Weighted Anderson clusters for a spin-(½, ½, ½, 1) Heisenberg strip with four sites and one triangle per cell

Each cell n ∈ ℤ has spins aₙ, bₙ, cₙ and dₙ of lengths ½, ½, ½ and 1 (ħ = 1), and

H = Σₙ [aₙ·bₙ + aₙ·cₙ + bₙ·cₙ + cₙ·dₙ + dₙ·dₙ₊₁].

Bound the ground-state energy per cell, e, by sharing each coupling among its copies in a finite cluster, equally and then optimally.

Gaps come from the printed, rounded bounds.

If the translates of K add up to H, then e is at least K's lowest level. All bounds are verified and rounded outwards. On the consecutive sites b₁, c₁, d₁, a₂, b₂, c₂, d₂ (written b₁…d₂), equal shares give

K = a₂·b₂ + a₂·c₂ + (1/2) (b₁·c₁ + b₂·c₂ + c₁·d₁ + c₂·d₂) + d₁·d₂.

The sectors of K begin at −3.4804 for total spin ½ (19 multiplets), −2.951 for 3/2 (24), −1.729 for 5/2 (16), −0.108 for 7/2 (6) and 2.25 for 9/2 (1). So e ≥ −3.481.

The lowest multiplet has ⟨b₁·c₁⟩ = −0.60 and ⟨b₂·c₂⟩ = 0.21; ⟨c₁·d₁⟩ = −0.50 and ⟨c₂·d₂⟩ = −0.56. To first order, moving part of a positive coupling to a copy with a higher mean raises the level. Optimizing and rounding gives

K = a₂·b₂ + a₂·c₂ + b₂·c₂ + 0.5 c₁·d₁ + 0.5 c₂·d₂ + d₁·d₂.

The sectors of K begin at −3.25 for total spin ½, −2.988 for 3/2, −1.874 for 5/2, −0.136 for 7/2 and 2.25 for 9/2. So e ≥ −3.25. These shares leave b₁ out altogether.

Matrix-product states of bond dimension χ give e ≤ −2.440 (χ = 2), −2.722 (χ = 4), −2.750 (χ = 8), −2.768 (χ = 16), −2.771 (χ = 32) and −2.772 (χ = 48). For 11 of the 22 clusters tried, picked by their results, the table has the lower bound with equal shares, that level's total spin, and the bound with optimized shares. A gap is the distance to −2.772 as a fraction of |e| ≈ 2.772.

cluster | spins | states | equal shares | total spin | gap | optimized | gap | time
d₁…d₂ | 5 | 72 | −3.25 | ½ | 17% | −3.25 | 17% | 0.01 s
c₁…d₂ | 6 | 144 | −3.25 | 0 | 17% | −3.25 | 17% | 0.02 s
c₁…a₃ | 7 | 288 | −3.25 | ½ | 17% | −3.25 | 17% | 0.01 s
a₁…d₂ | 8 | 576 | −3.25 | 0 | 17% | −3.25 | 17% | 0.02 s
d₁…d₃ | 9 | 1728 | −2.933 | 1 | 5.8% | −2.892 | 4.3% | 0.09 s
a₁…b₃ | 10 | 2304 | −3.287 | 0 | 19% | −3.25001 | 17% | 0.04 s
b₁…c₃ | 10 | 2304 | −3.374 | degenerate | 22% | −3.25001 | 17% | 0.2 s
c₁…d₃ | 10 | 3456 | −2.951 | ½ | 6.5% | −2.889 | 4.2% | 0.2 s
d₁…a₄ | 10 | 3456 | −2.933 | degenerate | 5.8% | −2.892 | 4.3% | 0.1 s
c₁…a₄ | 11 | 6912 | −2.951 | degenerate | 6.5% | −2.889 | 4.2% | 0.3 s
a₁…d₃ | 12 | 13824 | −2.951 | ½ | 6.5% | −2.889 | 4.2% | 1 s

So −2.889 ≤ e ≤ −2.772. The lower bound comes from the row c₁…d₃, whose shares are listed below. The cluster b₁…c₃, which cuts a₁·b₁, a₁·c₁, d₀·d₁ on the left and c₃·d₃, d₂·d₃ on the right, leaves an optimized gap of 0.47801, which is 4.1 times the 0.117 of c₁…d₃, which cuts a₁·c₁, b₁·c₁, d₀·d₁ on the left and d₃·d₄ on the right.

On c₁…d₃, the rounded shares below, listed from left to right, prove e ≥ −2.889. At the optimum, some state of the lowest level gives all copies of a term one mean. The means are uncertified.

term | copies' means at equal shares | new shares | common mean at the optimum | trial state
aₙ·bₙ | −0.75, −0.75 | 0.5, 0.5 | −0.750 | −0.750
aₙ·cₙ | 0.00, 0.00 | 0.68, 0.32 | 0.000 | 0.000
bₙ·cₙ | 0.00, 0.00 | 0.68, 0.32 | 0.000 | 0.000
cₙ·dₙ | −0.92, −0.60, −0.92 | 0.1, 0.8, 0.1 | −0.838 | −0.838
dₙ·dₙ₊₁ | −1.39, −1.39 | 0.5, 0.5 | −1.301 | −1.184

With coupling J on dₙ·dₙ₊₁, the cluster b₁…d₂ has these rounded best shares. The upper bounds use χ ≤ 16.

J | equal-share bound | shares of bₙ·cₙ | cₙ·dₙ | e ≥ | e ≤
0.25 | −2.254 | 0, 1 | 0.5, 0.5 | −2.094 | −1.964
0.5 | −2.630 | 0, 1 | 0.5, 0.5 | −2.458 | −2.210
1.5 | −4.409 | 0, 1 | 0.5, 0.5 | −4.117 | −3.380
2 | −5.371 | 0, 1 | 0.5, 0.5 | −5.031 | −4.019